Two qubits with Heisenberg exchange, and two modes with transverse coupling

With Pauli matrices X, Y, Z and untruncated oscillators a and b, in units of a's quantum,
H = Z₁ + Z₂ − 0.25(X₁X₂ + Y₁Y₂ + Z₁Z₂) + a†a + 0.5b†b + 0.6X₁(a + a†) + 0.5(X₁ + X₂)(b + b†).
Bound the ground energy E from below, by sums of squares and by constraints on the ground state's moments.

Bounds are rounded outwards (lower ones down, upper ones up). Gaps and percentages come from the printed numbers, unless stated otherwise.

H is real and commutes with Z₁Z₂(−1)^(a†a + b†b). A Ritz state with up to 20 quanta gives E ≤ −3.07745162, which is S ≈ 0.827 below the uncoupled level at −2.250. Dropping the squares A†A with A = 0.6X₁ + a and 0.5A†A with A = X₁ + X₂ + b leaves −1.36 + Z₁ + Z₂ − 1.25X₁X₂ − 0.25(Y₁Y₂ + Z₁Z₂), so E ≥ −3.8461, a gap of 0.93 S.

Any other squares A†A may be dropped too, if what remains acts on the qubits alone. Letting A combine a, a†, b, b† and qubit operators of the same symmetry gives −3.1944, closing 85% of that gap. Further terms in A, the best pair first, with the runners-up in brackets:
X₁X₂b and X₁X₂b†: −3.1124, 95% closed (in their place, the pair with Z₁Z₂b would reach about −3.1404 and that with Z₁b −3.1424).
Z₁a and Z₁a†: −3.1019, 97% closed (in their place, the pair with X₁X₂a would reach about −3.1029 and that with iY₁X₂a −3.1030).

Pruned and rounded, such a certificate is H = R + Σ Qᵢⱼvᵢ†vⱼ, with Q positive semidefinite and given by its lower triangle:
v = (X₁, iY₁, X₂, X₁Z₂, a, a†, b, b†, X₁X₂b, X₁X₂b†),
Q = [2.144; −0.511, 0.235; 0.122, −0.023, 0.011; 0.487, 0, 0.04, 0.263; 0.494, −0.063, −0.004, 0.015, 0.98; 0.106, −0.063, 0.004, −0.015, 0, 0.02; 0.469, −0.115, 0.033, 0.131, −0.04, 0.025, 0.13; −0.008, −0.115, −0.008, −0.131, −0.025, 0.04, −0.005, 0.126; 0.491, −0.116, 0.031, 0.127, 0.039, 0.024, 0.121, −0.007, 0.122; −0.016, 0.116, 0.008, 0.127, −0.024, −0.039, 0.007, −0.121, 0.005, 0.122].
Expanding reproduces H's terms with oscillators, for example:
X₁a: 0.494 + 0.106 = 0.6
X₁b: 0.469 − 0.008 + 0.031 + 0.008 = 0.5
X₂b: 0.491 − 0.016 + 0.033 − 0.008 = 0.5
a†a: 0.98 + 0.02 = 1
b†b: 0.13 + 0.126 + 0.122 + 0.122 = 0.5
iY₁a: 0.063 − 0.063 = 0
X₂a: −0.004 + 0.004 = 0
iY₁b: 0.115 − 0.115 = 0
iY₂b: 0.127 − 0.127 = 0
X₁Z₂a: 0.015 − 0.015 = 0
What remains is R = −2.921 − 0.022Z₁ + 0.026Z₂ − 0.252X₁X₂ − 0.25(Y₁Y₂ + Z₁Z₂), whose lowest eigenvalue gives E ≥ −3.176. This short version closes 87% of the first gap.

Allowing every A that is linear in the oscillators is the same as minimizing ⟨H⟩ over moments of degree 2 with all ⟨A†A⟩ ≥ 0, and gives −3.0976. An eigenstate also has ⟨[H, O]⟩ = 0, which that optimum violates. Of the most violated cases, these four gain most, with shares from unrounded bounds:
[H, X₁Z₂b] = −0.5Z₂ − 0.5iX₁Y₂ − 0.5i(Y₁b − Y₂b) − 0.5X₁Z₂b + 2iY₁Z₂b − i(X₁Y₂b² + X₁Y₂b†b) has the mean −0.27. Imposed alone, it closes 31% of what is left.
[H, Z₁X₂b] = −0.5Z₁ − 0.5iY₁X₂ + 0.5i(Y₁b − Y₂b) − 0.5Z₁X₂b + 2iZ₁Y₂b − 1.2i(Y₁X₂ab + Y₁X₂a†b) − i(Y₁X₂b² + Y₁X₂b†b) has the mean −0.30. Imposed alone, it closes 24% of what is left.
[H, X₁X₂b²] = −X₁b − X₂b − X₁X₂b² + 2i(X₁Y₂b² + Y₁X₂b²) has the mean 0.60. Imposed alone, it closes 18% of what is left.
[H, X₁X₂ab] = −0.5(X₁a + X₂a) − 0.6X₂b − 1.5X₁X₂ab + 2i(X₁Y₂ab + Y₁X₂ab) has the mean 0.17. Imposed alone, it closes 6.2% of what is left.
A ground state has ⟨O†[H, O]⟩ ≥ 0 as well, since O cannot lower its energy. The cases that limit the fourth moments are
O = a²: ⟨1.2X₁a†²a + 2a†²a²⟩ ≤ 0.
O = ab: ⟨0.5(X₁a†b†a + X₂a†b†a) + 0.6X₁a†b†b + 1.5a†b†ab⟩ ≤ 0.
O = b²: ⟨X₁b†²b + X₂b†²b + b†²b²⟩ ≤ 0.

In the table O runs over the products whose commutator fits the degree, and ⟨Oᵢ†[H, Oⱼ]⟩ is a positive matrix.
constraints | moments | lower bound | gap/S | time
degree 2: squares | 65 | −3.0976 | 0.024 | 10 ms
and [H, O] | 65 | −3.0821 | 0.0056 | 20 ms
and O†[H, O] | 65 | −3.0821 | 0.0056 | 40 ms
degree 4: squares alone | 291 | −3.0976 | 0.024 | 0.2 s
and O†[H, O] for O = a², ab, b² | 291 | −3.0865 | 0.011 | 0.2 s
and [H, O] | 291 | −3.0790 | 0.0019 | 0.2 s
and O†[H, O] | 291 | −3.07745226 | 7.7e-7 | 1 s
Squares of degree 4 alone gain nothing, as their quartic terms cannot cancel. The solver's residuals are bounded with the ground state's ‖aᵏψ‖ ≤ 0.6ᵏ and ‖bᵏψ‖ ≤ 2ᵏ, which follow from taking those powers for O. Maximizing ⟨H⟩ under the last row's constraints gives E ≤ −3.0752 with no trial state.

With ⟨H⟩ held below the Ritz bound, the sixth row encloses these moments of the equal mixture of ground states:
moment | first row's optimum (uncertified) | proved
⟨Z₁⟩ | −0.444 | [−0.45, −0.42]
⟨Z₂⟩ | −0.528 | [−0.53, −0.50]
⟨X₁X₂⟩ | 0.767 | [0.74, 0.77]
⟨Y₁Y₂⟩ | −0.037 | [−0.003, 0.000]
⟨Z₁Z₂⟩ | 0.262 | [0.22, 0.26]
⟨X₁a⟩ | −0.497 | [−0.51, −0.49]
⟨X₁b⟩ | −1.556 | [−1.59, −1.52]
⟨X₂b⟩ | −1.484 | [−1.52, −1.45]
⟨a²⟩ | 0.298 | [0.294, 0.302]